Which solvable potential comes closest to the field of an exponential charge?

In the continuum in three dimensions, H = −½∇² + V(r) in atomic units, with V(r) = −1/r + (1/r + 0.1)e^(−0.2r). With n radial nodes, bound the levels (n = 2, ℓ = 1), (n = 0, ℓ = 4), (n = 3, ℓ = 0) and (n = 0, ℓ = 6) by pointwise comparison with solvable potentials. Errors, in brackets, are relative to the binding energy.

Bounds are rounded outwards (lower ones down, upper ones up). Errors and the gap come from the printed numbers.

Let U be V plus the centrifugal term. If U − W ≥ c everywhere, min–max puts each level above c plus W's level, and U − W ≤ c puts it below. Each c is proved in interval arithmetic, for rounded parameters. Only some of the forms tried are listed. On each side the last is the best, leaving aside any that barely improves on a simpler one. Errors are measured from the middle of the node count's interval.

For n = 2, ℓ = 1, U = −1/r + (1/r + 0.1)e^(−0.2r) + 1/r², and a validated node count gives −0.019796 < E < −0.019795.
- The Coulomb form, W = ½[s(s − 1)/r² − b/r], has the level ½[−b²/(2n + 2s)²]. With s = 2 and b = 1.55: W = 1/r² − 0.775/r and U − W ≥ −0.00851, tightest at r ≈ 21. Adding ½[−(1.55/8)²] ≈ −0.01877 gives E ≥ −0.0273 (38%).
- The Pöschl–Teller form, W = ½[α²s(s − 1)/sinh²(αr) − α²b(b + 1) sech²(αr)], has the level ½[−α²(b − s − 2n)²] if b > s + 2n. With α = 0.044, s = 1.75 and b = 7.64: W = 0.0012705/sinh²(0.044r) − 0.0638972928 sech²(0.044r) and U − W ≥ −0.01736, tightest at r ≈ 7.2 and 40. Adding ½[−(0.044·1.89)²] ≈ −0.00346 gives E ≥ −0.0209 (5.6%).
- From below, the search found no gain from moving s away from 2 in the Coulomb form.
- Pöschl–Teller, with α = 0.024, s = 2 and b = 13.1: W = 0.000576/sinh²(0.024r) − 0.05319648 sech²(0.024r) and U − W ≤ 0.00017, tightest at r ≈ 31 and ∞. Adding ½[−(0.024·7.1)²] ≈ −0.01452 gives E ≤ −0.0143 (28%).
- Kratzer, with s = 3.79 and b = 2.35: W = 5.28705/r² − 1.175/r and U − W ≤ 0.001794, tightest at r ≈ 10 and 48. Adding ½[−(2.35/11.58)²] ≈ −0.020592 gives E ≤ −0.01879 (5.1%).
- The trigonometric Rosen–Morse form, W = ½[s(s − 1)α²/sin²(αr) − bα cot(αr)], has the level ½[−b²/(2n + 2s)² + α²(n + s)²] inside a wall at π/α. With α = 0.016, s = 3.4 and b = 1.96: W = 0.00104448/sin²(0.016r) − 0.01568 cot(0.016r) and U − W ≤ −0.006197, tightest at r ≈ 8.0 and 41. Adding ½[0.0864² − (1.96/10.8)²] ≈ −0.012735 gives E ≤ −0.01893 (4.4%).
The gap is 10%. This is how far the two best curves lie from U:
r | 5.8 | 19 | 39 | 48 | 59
probability inside r | 2% | 15% | 51% | 84% | 98%
Pöschl–Teller, below | 0.00089 | 0.00350 | 4×10⁻⁶ | 0.00053 | 0.00208
trigonometric Rosen–Morse, above | 0.00425 | 0.00193 | 0.00002 | 0.00012 | 0.00070

For n = 0, ℓ = 4, U = −1/r + (1/r + 0.1)e^(−0.2r) + 10/r², and a validated node count gives −0.0186730 < E < −0.0186729.
- Coulomb, with s = 5 and b = 1.82: W = 10/r² − 0.91/r and U − W ≥ −0.002716, tightest at r ≈ 27. Adding ½[−(1.82/10)²] ≈ −0.016562 gives E ≥ −0.01928 (3.3%).
- Pöschl–Teller, with α = 0.037, s = 4.16 and b = 6.81: W = 0.0089981632/sinh²(0.037r) − 0.03640588545 sech²(0.037r) and U − W ≥ −0.013997, tightest at r ≈ 20 and 36. Adding ½[−(0.037·2.65)²] ≈ −0.004807 gives E ≥ −0.01881 (0.73%).
- Pöschl–Teller, with α = 0.026, s = 5 and b = 12.2: W = 0.00676/sinh²(0.026r) − 0.05443152 sech²(0.026r) and U − W ≤ 0.00026, tightest at r ≈ 29. Adding ½[−(0.026·7.2)²] ≈ −0.01752 gives E ≤ −0.0172 (7.9%).
- Kratzer, with s = 6.04 and b = 2.56: W = 15.2208/r² − 1.28/r and U − W ≤ 0.0038697, tightest at r ≈ 32. Adding ½[−(2.56/12.08)²] ≈ −0.0224552 gives E ≤ −0.018585 (0.47%).
- The Eckart form, W = ½[s(s − 1)α²/sinh²(αr) − bα coth(αr)], has the level ½[−b²/(2n + 2s)² − α²(n + s)²] if b > 2α(n + s)². With α = 0.0034, s = 6.06 and b = 2.59: W = 0.000177235608/sinh²(0.0034r) − 0.004403 coth(0.0034r) and U − W ≤ 0.0044499, tightest at r ≈ 31. Adding ½[−(2.59/12.12)² − 0.020604²] ≈ −0.0230453 gives E ≤ −0.018595 (0.42%).

For n = 3, ℓ = 0, U = −1/r + (1/r + 0.1)e^(−0.2r), and a validated node count gives −0.01694 < E < −0.01693.
- Coulomb, with s = 1 and b = 1.56: W = −0.78/r and U − W ≥ −0.00827, tightest at r ≈ 21. Adding ½[−(1.56/8)²] ≈ −0.01901 gives E ≥ −0.0273 (61%).
- Pöschl–Teller, with α = 0.044, s = 0.89 and b = 8.34: W = −0.0000947672/sinh²(0.044r) − 0.0754029408 sech²(0.044r) and U − W ≥ −0.01668, tightest at r ≈ 3.8 and 44. Adding ½[−(0.044·1.45)²] ≈ −0.00204 gives E ≥ −0.0188 (11%).
- The oscillator form, W = ½[s(s − 1)/r² + b²r²], has the level ½[b(4n + 2s + 1)]. With s = 1 and b = 0.0024: W = 0.00000288r² and U − W ≤ −0.02688, tightest at r ≈ 56. Adding ½[0.0024·15] ≈ 0.01800 gives E ≤ −0.0088 (48%).
- Pöschl–Teller, with α = 0.019, s = 1 and b = 14.9: W = −0.042762255 sech²(0.019r) and U − W ≤ 0.00023, tightest at r ≈ 40 and ∞. Adding ½[−(0.019·7.9)²] ≈ −0.01127 gives E ≤ −0.0110 (35%).
- Kratzer, with s = 3.33 and b = 2.25: W = 3.87945/r² − 1.125/r and U − W ≤ 0.00101, tightest at r ≈ 9.2 and 62. Adding ½[−(2.25/12.66)²] ≈ −0.01579 gives E ≤ −0.0147 (13%).

For n = 0, ℓ = 6, U = −1/r + (1/r + 0.1)e^(−0.2r) + 21/r², and a validated node count gives −0.0101604 < E < −0.0101603.
- Pöschl–Teller, with α = 0.021, s = 4.99 and b = 8.27: W = 0.00439017705/sinh²(0.021r) − 0.01690416945 sech²(0.021r) and U − W ≥ −0.007844, tightest at r ≈ 35 and 61. Adding ½[−(0.021·3.28)²] ≈ −0.0023722 gives E ≥ −0.010217 (0.56%).
- Coulomb, with s = 7 and b = 1.99: W = 21/r² − 0.995/r and U − W ≥ −0.0000965, tightest at r ≈ 46. Adding ½[−(1.99/14)²] ≈ −0.0101023 gives E ≥ −0.010199 (0.38%).
- Oscillator, with s = 7 and b = 0.00238: W = 21/r² + 0.0000028322r² and U − W ≤ −0.02673, tightest at r ≈ 56. Adding ½[0.00238·15] ≈ 0.01785 gives E ≤ −0.0088 (13%).
- Pöschl–Teller, with α = 0.015, s = 7 and b = 16.2: W = 0.004725/sinh²(0.015r) − 0.031347 sech²(0.015r) and U − W ≤ 0.000171, tightest at r ≈ 53. Adding ½[−(0.015·9.2)²] ≈ −0.009522 gives E ≤ −0.00935 (8.0%).
- Kratzer, with s = 7.62 and b = 2.33: W = 25.2222/r² − 1.165/r and U − W ≤ 0.0016167, tightest at r ≈ 50. Adding ½[−(2.33/15.24)²] ≈ −0.0116872 gives E ≤ −0.010070 (0.89%).

By these comparisons, the step from (n = 2, ℓ = 1) up to (n = 0, ℓ = 4) is between 0.0001 and 0.0024, which proves their order.